15 + 7 + 4 unequal charges on the sphere S² with the long-range repulsion −r

26 classical particles lie on the unit sphere in ℝ³: 15 of kind A with charge q = 1, 7 of kind B with charge q = 3 and 4 of kind C with charge q = 10. A pair at chord distance r has the energy qq′ times −r. Enclose the lowest total energy E₀.

Bounds are rounded outwards (lower ones down, upper ones up). Unless stated otherwise, gaps come from the printed bounds.

With t = x·y = 1 − r²/2, two unit charges have f(t) = −(2 − 2t)^(1/2). The zonal polynomials of S² are P₁ = t, P₂ = (3t² − 1)/2, P₃ = (5t³ − 3t)/2, P₄ = (35t⁴ − 30t² + 3)/8, … By the addition theorem, Σ_ij z_i z_j P_k(t_ij) ≥ 0 for any weights z.

First take z = q. Then any h = Σ c_k P_k ≤ f with c₁, c₂, … ≥ 0 gives E₀ ≥ [5776c₀ − 478h(1)]/2, as Σq = 76 and Σq² = 478. That is the Delsarte–Yudin problem for M = 2888/239 ≈ 12.084 equal particles. If their low multipoles vanished, a particle's partners would have Σ t^j = M⟨t^j⟩ − 1, with the uniform average ⟨t^j⟩, that is −1, 3.0279, −1, 1.4167, −1, 0.7262, … The best h of degree m touches f at the nodes t of their Gauss or Radau rule, with weights w, and proves 239 Σ w f. The table uses the unrounded t and w.
m | t (w) | f(t) | lower bound
1 | −0.090 (11.08) | −1.477 | −3912
2 | −1 (2.69), 0.201 (8.4) | −2.000, −1.264 | −3821.4
3 | −0.640 (5.18), 0.392 (5.9) | −1.811, −1.103 | −3798.0
4 | −1 (1.01), −0.444 (5.05), 0.450 (5.02) | −2.000, −1.700, −1.049 | −3794.5
5 | −0.987 (1.08), −0.437 (5), 0.451 (5) | −1.993, −1.695, −1.048 | −3794.5

A single h touches f at the same t for all pairs, whatever their charges. Instead give pairs of the kinds a and b their own h_ab = c_ab + Σ G_k[a, b] P_k ≤ f. If the matrices G_k are positive semidefinite, each multipole term T_k = ½ Σ_ij q_i q_j G_k[a_i, a_j] P_k(t_ij) is nonnegative, and E is a constant plus Σ_pairs qq′(f − h_ab) + Σ T_k. A certificate of degree 3, checked in interval arithmetic, is
h_AA = −1.34874 + 0.7833 P₁ + 0.1592 P₂ + 0.0641 P₃
h_AB = −1.34797 + 0.779 P₁ + 0.1553 P₂ + 0.056 P₃
h_AC = −1.35033 + 0.7592 P₁ + 0.1331 P₂ + 0.0324 P₃
h_BB = −1.34782 + 0.7749 P₁ + 0.1516 P₂ + 0.0495 P₃
h_BC = −1.35144 + 0.7551 P₁ + 0.1299 P₂ + 0.0287 P₃
h_CC = −1.35885 + 0.7359 P₁ + 0.1114 P₂ + 0.0167 P₃
The G_k pass an exact positivity test, with determinants 4.5×10⁻⁹, 1.4×10⁻⁹, 2.0×10⁻⁹. The constant is qq′c_ab for each pair, less ½q² Σ_k G_k[a, a] for each particle:
E₀ ≥ 105 × (−1.34874) + 315 × (−1.34797) + 600 × (−1.35033) + 189 × (−1.34782) + 840 × (−1.35144) + 600 × (−1.35885) − 7.5 × 1.0066 − 31.5 × 0.976 − 200 × 0.864 = −3792.77733.

Semidefinite programs give the best certificates. The middle columns are the dual optimum's nearest shell with at least 0.05 partners, as t (partners), and are uncertified.
degree | A around A | A around B | A around C | B around B | B around C | C around C | lower bound | seconds
1 | 0.062 (14) | 0.037 (15) | −0.071 (15) | 0.011 (6) | −0.099 (7) | −0.222 (3) | −3909 | 0.06
2 | 0.415 (12.08) | 0.379 (11.67) | 0.22 (10.51) | 0.341 (5.28) | 0.177 (4.82) | −0.011 (2.67) | −3817.5 | 0.09
3 | 0.658 (9.24) | 0.617 (9.49) | 0.375 (5.98) | 0.575 (2.84) | 0.332 (3.73) | 0.101 (2.34) | −3792.67 | 0.1
6 | 0.847 (6.74) | 0.783 (4.07) | 0.474 (3.56) | 0.719 (2.51) | 0.416 (2.39) | 0.129 (2.66) | −3784.79 | 0.2
9 | 0.904 (4.48) | 0.809 (3.9) | 0.494 (1.09) | 0.731 (1.81) | 0.421 (2.6) | 0.158 (2.73) | −3784.072 | 0.4
15 | 0.915 (3.95) | 0.828 (2.56) | 0.495 (0.96) | 0.749 (1.95) | 0.42 (2.65) | 0.158 (2.73) | −3783.982 | 0.7
24 | 0.915 (3.91) | 0.829 (2.56) | 0.495 (0.96) | 0.749 (1.95) | 0.42 (2.65) | 0.158 (2.73) | −3783.982 | 1.6

The best of 800 numerical descents (point group C1) has its nearest pairs in these ranges (up to four in a row).
pairs | t (partners) | energy of all such pairs
A around A | 0.94 to 0.34 (9.87), 0.25 to −0.08 (2.27), −0.2 to −0.3 (0.67), −0.38 to −0.43 (0.53) | −100.2528
A around B | 0.87 to 0.15 (9.57), 0.04 to −0.11 (2.14), −0.18 (0.14), −0.25 to −0.47 (1.57) | −362.4428
A around C | 0.55 to 0.51 (1), 0.22 to −0.37 (7.75), −0.44 to −0.45 (0.5), −0.54 to −0.99 (5.75) | −962.3714
B around B | 0.74 to 0.71 (1.14), 0.52 to 0.51 (0.57), 0.32 (0.29), 0.19 to −0.0004 (2) | −253.0779
B around C | 0.46 to 0.43 (2.75), −0.26 to −0.3 (0.75), −0.5 to −0.52 (1), −0.67 to −0.72 (1.75) | −1257.0080
C around C | 0.16 to 0.15 (2.5), −0.93 (0.5) | −848.6197
So −3783.982 ≤ E₀ ≤ −3783.772. Relative to the correlation energy (the 251.8 saved over random positions), the gap is 4.3% with a single h of degree 5, and with matrices 50% at degree 1, 13% at 2, 3.5% at 3, 0.40% at 6, 0.12% at 9, 0.083% at 15 and 0.083% at 24.

From unrounded values, the last gap comes from T₂ (21%), f − h on AB pairs (13%), T₃ (10%), T₈ (10%) and other terms, each no larger (46% in all). In the degree-24 certificate, the top eigenvectors of G₁, G₂, …, times the charges, weight a C 9.63, 7.89, 4.82, 1.5, −1.1, −2.14 times as much as an A, against the charge ratio 10.